Closed-walk bounds for the Γ-matrix Kitaev model on a modulated square lattice, K = (3, 3, 2, 1)

Spins 3/2, each with five anticommuting Hermitian matrices Γ that square to 1, sit on an infinite square lattice with a periodic pattern of couplings. Its 2D cell has eight sites (A1, A2, B1 to B4, C1, C2), and B4(1,0) is B4 shifted by (1,0) cells. Each cell's 16 bonds form four symmetry classes:
class 1, K₁ = 3: A1–B2, A1–B3, A2–B1, A2–B4 (making three-site paths)
class 2, K₂ = 3: A1–B1, A1–B4(1,0), A2–B2(−1,0), A2–B3 (making three-site paths)
class 3, K₃ = 2: B1–C2(0,1), B2–C1(1,−1), B3–C1(0,−1), B4–C2(−1,1) (making three-site paths)
class 4, K₄ = 1: B1–C1, B2–C2, B3–C2, B4–C1 (making three-site paths)
A site uses a different Γ for each of its bonds in H = Σ K ΓᵢΓⱼ. Bound the ground-state energy per site, e, without assuming a flux sector.

Bounds are rounded outwards (lower ones down, upper ones up). Gaps come from the printed bounds.

Kitaev's mapping turns H into free Majorana fermions with conserved bond signs uᵢⱼ = −uⱼᵢ = ±1. For the best signs, e = −⟨|ε|⟩/2, averaged over the eigenvalues ε of Mᵢⱼ = iKuᵢⱼ. Row sums show |ε| ≤ 12. The moments μₙ = ⟨εⁿ⟩ count closed walks, and odd loops cancel against their reverses. Let w₁, w₂, w₃, w₄ be the mean product of iu around these loops, from −1 (π flux) to 1:
w₁: A1–B1–A2–B3, two squares a cell
w₂: A1–B1–C2(0,1)–B4(1,0), two squares a cell
w₃: A1–B2–C2–B3, two squares a cell
w₄: B1–C1–B3(0,1)–C2(0,1), two squares a cell
With ΣK² = 36 at A1, 23 at B1 and 10 at C1,
  μ₂ = 23
  μ₄ = 1048 + 162w₁ + 72w₂ + 18w₃ + 8w₄
  μ₆ = 56846 + 19926w₁ + 7128w₂ + 1944w₃ + 672w₄ + 2862v
where −1 ≤ v ≤ 1 averages the 16 further loops a cell that 6 steps can trace.

Cauchy–Schwarz gives e ≥ −√μ₂/2 ≥ −2.3980. An even polynomial that touches t = |ε| from above at 3 and 7 uses more:
  53361 + 9223t² − 137t⁴ + t⁶ − 42000t = (t − 3)²(t − 7)²(121 + 20t + t²) ≥ 0.
Averaging gives 42000⟨|ε|⟩ ≤ 178760 − 2268w₁ − 2736w₂ − 522w₃ − 424w₄ + 2862v, which is at most 187572, at w₁ = −1, w₂ = −1, w₃ = −1, w₄ = −1 and v = 1. So e ≥ −2233/1000 = −2.233.

For a trial sector, take u = 1 along each bond as listed, but −1 on A2–B1, A1–B4(1,0), B2–C1(1,−1) and B3–C2, repeated in every cell. Then w₁ = −1, w₂ = −1, w₃ = −1 and w₄ = −1, and this sector has μ₄ = 788 and μ₆ = 30038. Hölder's inequality gives e ≤ −√(μ₂³/μ₄)/2 ≤ −1.9647, and polynomials under |ε| of degree 8 and 60 give −2.1720 and −2.2095. An uncertified band sum is −2.2096.

Any even polynomial above |ε| on [0, 12] bounds e from below once every loop is given its worst flux. A linear program picks one of each degree, and Sturm's theorem checks it. The last two columns describe the uncertified optimum, and like the gap they use the loop relations.
degree | loop types | e ≥ | with loop relations | relative gap to −2.2095 | touches at t | w₁, w₂, w₃, w₄
2 | 0 | −2.3980 | −2.3980 | 8.5% | 4.8 | –
4 | 4 | −2.3483 | −2.3483 | 6.3% | 4.6, 12.0 | −1, −1, −1, −1
6 | 8 | −2.2243 | −2.2210 | 0.52% | 2.8, 6.4 | −0.95, −0.95, −0.95, −0.95
8 | 33 | −2.2243 | −2.2191 | 0.43% | 2.6, 6.2, 12.0 | −1, −1, −1, −1
10 | 119 | −2.2243 | −2.2153 | 0.26% | 2.5, 5.9, 6.6 | −0.99, −0.99, −0.99, −0.99
The 3848 loop relations at degree 10 are among the linear inequalities that follow when two loops' signs fix that of a third.

The best lower bound is the table's entry for degree 10 with loop relations, from a separate polynomial that isn't printed. So −2.2153 ≤ e ≤ −2.2095. At degree 10 with the loop relations, w₁ ≥ −0.9 would force e ≥ −2.2092, so over 95% of those squares have π flux; and w₂ ≥ −0.9 would force e ≥ −2.2090, so over 95% of those squares have π flux; and w₃ ≥ −0.58 would force e ≥ −2.2093, so over 79% of those squares have π flux. Only w₁, w₂ and w₃ were tested in this way.